The Neumann gap of a polyomino of 21 squares

· · · · A ·
· · B C D ·
E F G H I ·
J K L M N ·
O P Q R S T
· · · U · ·

With ∂ψ/∂n = 0 on the boundary of these 21 unit squares, the continuum −∇² has λ₁ = 0. Bound λ₂. Where does the comparison with a graph lose?

Bounds are rounded outwards (lower ones down, upper ones up). Widths come from the printed bounds.

Let m be the mean of ψ on a square. Over adjacent pairs, Σ(m − m′)² ≤ ∫|∇ψ|², and the variance within the squares is at most ∫|∇ψ|²/π². Adding the variances between and within them gives 1/λ₂ ≤ 1/a + 1/π², where a is the gap of the squares' graph Laplacian.

Dropping BG, DI, EJ, FK, GL, IN, OP, PQ, QR and RS leaves a tree. Join every pair of squares by its path. By Cauchy–Schwarz, 21/a is at most the largest total length of the paths through one link.

link | smaller side | sizes | each side's summed distances to it | total length
HM | ABCDEFGHI | 9, 12 | 15, 24 | 9×12 + 12×15 + 9×24 = 504
LM | JKLOPQ | 6, 15 | 9, 33 | 6×15 + 15×9 + 6×33 = 423
KL | JKOP | 4, 17 | 4, 49 | 4×17 + 17×4 + 4×49 = 332
CH | ABCD | 4, 17 | 4, 43 | 4×17 + 17×4 + 4×43 = 308
GH | EFG | 3, 18 | 3, 45 | 3×18 + 18×3 + 3×45 = 243
MN | NST | 3, 18 | 3, 42 | 3×18 + 18×3 + 3×42 = 234
JK | JO | 2, 19 | 1, 67 | 2×19 + 19×1 + 2×67 = 191
FG | EF | 2, 19 | 1, 63 | 2×19 + 19×1 + 2×63 = 183
CD | AD | 2, 19 | 1, 61 | 2×19 + 19×1 + 2×61 = 179
NS | ST | 2, 19 | 1, 60 | 2×19 + 19×1 + 2×60 = 177
MR | RU | 2, 19 | 1, 45 | 2×19 + 19×1 + 2×45 = 147
JO | O | 1, 20 | 0, 86 | 20 + 86 = 106
EF | E | 1, 20 | 0, 82 | 20 + 82 = 102
AD | A | 1, 20 | 0, 80 | 20 + 80 = 100
ST | T | 1, 20 | 0, 79 | 20 + 79 = 99
KP | P | 1, 20 | 0, 69 | 20 + 69 = 89
RU | U | 1, 20 | 0, 64 | 20 + 64 = 84
BC | B | 1, 20 | 0, 63 | 20 + 63 = 83
LQ | Q | 1, 20 | 0, 56 | 20 + 56 = 76
HI | I | 1, 20 | 0, 50 | 20 + 50 = 70

So a ≥ 1/24 and λ₂ ≥ 0.0414. The full Laplacian has the diagonal (1, 2, 3, 3, 2, 3, 4, 4, 3, 3, 4, 4, 4, 3, 2, 3, 3, 4, 3, 1, 1). With 0.284 taken off it, the pivots are 0.716, 1.72, 2.13, 0.851, 1.72, 2.13, 2.42, 2.15, 0.089, 1.62, 0.030, −751, 8.06, 4.47, 1.04, 0.736, 0.760, 2.98, 1.48, 0.042, 0.146. Only L's is negative, so a > 0.284 and λ₂ ≥ 0.276. From above, try a bilinear ψ with these corner values:

  ·   ·   ·   · −24 −23   ·
  ·   ·  −5  −8 −18 −21   ·
 22  18   4  −6 −13 −17   ·
 22  18   9  −2 −10 −13   ·
 23  20  11   1  −8 −12 −15
 24  21  12   0  −6 −13 −15
  ·   ·   ·  −4  −3   ·   ·

Summed from A to U, ∫|∇ψ|² = (118 + 484 + 516 + 196 + 96 + 856 + 784 + 412 + 148 + 88 + 510 + 700 + 472 + 88 + 60 + 492 + 730 + 348 + 192 + 40 + 88)/6 = 3709/3, ∫ψ² = (16696 + 736 + 4812 + 10810 + 14448 + 5824 + 448 + 2368 + 6394 + 15544 + 7824 + 1162 + 1048 + 4204 + 17454 + 9462 + 1660 + 552 + 3516 + 6826 + 412)/36 = 33050/9 and ∫ψ = −11/4. Without its mean, ψ gives λ₂ ≤ 0.337. On triangles of diameter h, Crouzeix–Raviart elements with Liu's correction, and conforming linear ones, give these lower and upper bounds:

h | edges | lower | upper | width/upper | time
1 | 138 | 0.297 | 0.336 | 12% | 30 ms
1/2 | 528 | 0.307 | 0.322 | 4.7% | 30 ms
1/4 | 2064 | 0.3119 | 0.3172 | 1.7% | 60 ms
1/8 | 8160 | 0.3134 | 0.3155 | 0.67% | 0.5 s (also bounding λ₃ to λ₆)

Test each step on an accurate normalized trial state, of energy 0.3144 (uncertified). Its Σ(m − m′)² is 0.280, which is 89% of that energy. Its means carry 97.5% of the norm, and their Rayleigh quotient on the graph is 0.287, against a ≈ 0.285. The largest jumps in m are 0.18 at FG, 0.16 at KL, 0.15 at PQ and 0.15 at QR.